Free energy of the Ising model with couplings of both signs in a field on the checkerboard lattice with two types of bond

The infinite checkerboard lattice has sites A and B in each cell (x,y). With a bare letter meaning cell 0, the bonds of type 1 are the translates of A–A(1,0), A–B(1,0), A–B(0,−1) and B–B(0,1); those of type 2 are the translates of A–B and A–B(1,−1). Each site has a spin + or −, and δᵢⱼ is 1 for equal spins and 0 otherwise, while uᵢ is 1 for + and 0 for −. The Boltzmann weight has a factor (4/5)^δᵢⱼ for each bond of type 1, (5/4)^δᵢⱼ for each bond of type 2 and (5/3)^uᵢ for each site. Up to a shift of the energy's zero, that is H = −ΣJσᵢσⱼ − hΣσᵢ with βJ₁ = −0.112, βJ₂ = 0.112 and βh = 0.255. Z sums these weights on a box of N sites with free boundaries. Bound p = lim (ln Z)/N, which is −βf per site.

Bounds are rounded outwards (lower ones down, upper ones up). Gaps and percentages come from the printed numbers.

Give the states +, − independent probabilities (3/5, 2/5) on every site. By Gibbs–Bogoliubov, p is at least any state's entropy plus its mean log weight, here 0.6730 + (26/25) ln(4/5) + (13/25) ln(5/4) + (3/5) ln(5/3), so p ≥ 0.8634.

Order the sites by y, then x, then letter, and write the weight as a product of one factor W per site, which depends on that site and on a few earlier ones, its shield. Summing over the last site turns its W into a number R(shield), and so on backwards, so each site multiplies Z by between min R and max R. Moving a positive factor from some sites in one W to their translates in another leaves p unchanged, and can make R more even. Each site is numbered 0, and its shield 1, 2, … is the first k of its list.
A: A(−1,0), B(1,−1), B(0,−1), B(2,−1), B(−1,0), B(3,−1), B(−2,0), B(4,−1), B(−3,0), B(5,−1)
B: A, A(−1,0), B(0,−1), B(−1,0), B(−2,0), B(1,−1), B(2,−1), B(−3,0), B(3,−1), B(−4,0)

With nothing moved, only the sites that interact with site 0 matter.
A: W = (4/5)^(δ₀₁ − δ₀₂ + δ₀₃) · (5/3)^u₀, so R(+++) = R(+−−) = R(−−+) = 4/3 + 1 = 7/3, R(++−) = R(−++) = R(−−−) = 5/3 + 4/5 = 37/15, R(+−+) = 16/15 + 5/4 = 139/60, R(−+−) = 25/12 + 16/25 = 817/300.
B: W = (4/5)^(−δ₀₁ + δ₀₂ + δ₀₃) · (5/3)^u₀, so R(+++) = R(−+−) = R(−−+) = 4/3 + 1 = 7/3, R(++−) = R(+−+) = R(−−−) = 5/3 + 4/5 = 37/15, R(+−−) = 25/12 + 16/25 = 817/300, R(−++) = 16/15 + 5/4 = 139/60.
Hence 139/60 × 139/60 ≤ e^(2p) ≤ 817/300 × 817/300, and 0.840 ≤ p ≤ 1.002.

At k = 3, move factors from 1 of A to 0 of A; 2 of A to 0 of B; 3 of A to 0 of B; 1 of B to 0 of A; 2 of B to 0 of A and 3 of B to 0 of B.
A: W = (4/5)^(δ₀₁ − δ₀₂ + δ₀₃) · (5/3)^u₀ · (19/20)^(u₀ − u₁ + u₂ − u₃), so R(+++) = R(+−−) = R(−−+) = 1.333 + 1.053 = 2.386, R(++−) = R(−++) = R(−−−) = 1.583 + 0.800 = 2.383, R(+−+) = 1.123 + 1.385 = 2.508, R(−+−) = 1.880 + 0.608 = 2.488.
B: W = (4/5)^(−δ₀₁ + δ₀₂ + δ₀₃) · (5/3)^u₀ · (20/19)^(−u₀ − u₁ + u₂ + u₃), so R(+++) = R(−+−) = R(−−+) = 1.333 + 1.053 = 2.386, R(++−) = R(+−+) = R(−−−) = 1.583 + 0.800 = 2.383, R(+−−) = 1.880 + 0.608 = 2.488, R(−++) = 1.123 + 1.385 = 2.508.
Hence, rounding outwards, 2.383 × 2.383 ≤ e^(2p) ≤ 2.508 × 2.508, and 0.868 ≤ p ≤ 0.920.

Next, arbitrary moved factors are optimized for each side separately, the lower one by a local search. The upper bound is then the Markov entropy decomposition, which replaces the entropy per site by that of a site given its shield. Gaps are relative to Δ = p − 0.8370, the gain over uniformly random states, which is 0.0464 at the midpoint of the best bounds.
k | shield states | p ≥ | p ≤ | gap/Δ | time
3 | 16 | 0.875 | 0.894 | 41% | 0.09 s
4 | 32 | 0.8813 | 0.8854 | 8.8% | 0.1 s
5 | 64 | 0.8820 | 0.8854 | 7.3% | 0.1 s
6 | 128 | 0.88301 | 0.88372 | 1.5% | 0.1 s
7 | 256 | 0.88323 | 0.88355 | 0.69% | 0.2 s
8 | 512 | 0.88332 | 0.88344 | 0.26% | 0.5 s
9 | 1,024 | 0.883352 | 0.883395 | 0.093% | 2 s
10 | 2,048 | 0.883365 | 0.883384 | 0.041% | 7 s

Adding B(3,−1) for A and B(1,−1) for B at k = 6 divides the gap by 4.8, while adding B(−1,0) for A and B(−2,0) for B at k = 5 removes 17% of it. The Bethe approximation, 0.8806, lies 6.0% of Δ below the best lower bound. At k = 8, the upper bound is 1.002 with nothing moved, 0.9077 with one-site factors, 0.88397 with pairs, 0.88347 with triples and 0.88344 with four-site factors, as with all factors.

The local distribution that attains the k = 10 upper bound has, uncertified, ⟨δᵢⱼ⟩ = 0.455 on type 1, ⟨δᵢⱼ⟩ = 0.584 on type 2 and ⟨uᵢ⟩ = 0.596, against 0.520, 0.520 and 0.600 in the product state. With the weight (5/3)^(uᵢ) changed to w^(uᵢ), the bounds on p are these.
w | product state ≥ | k = 8 ≥ | k = 8 ≤
6/5 | 0.675 | 0.69758 | 0.69774
4/3 | 0.733 | 0.75494 | 0.75510
3/2 | 0.800 | 0.82154 | 0.82168
5/3 | 0.863 | 0.88332 | 0.88344
2 | 0.976 | 0.995083 | 0.995175
5/2 | 1.123 | 1.140129 | 1.140192
4 | 1.462 | 1.474105 | 1.474127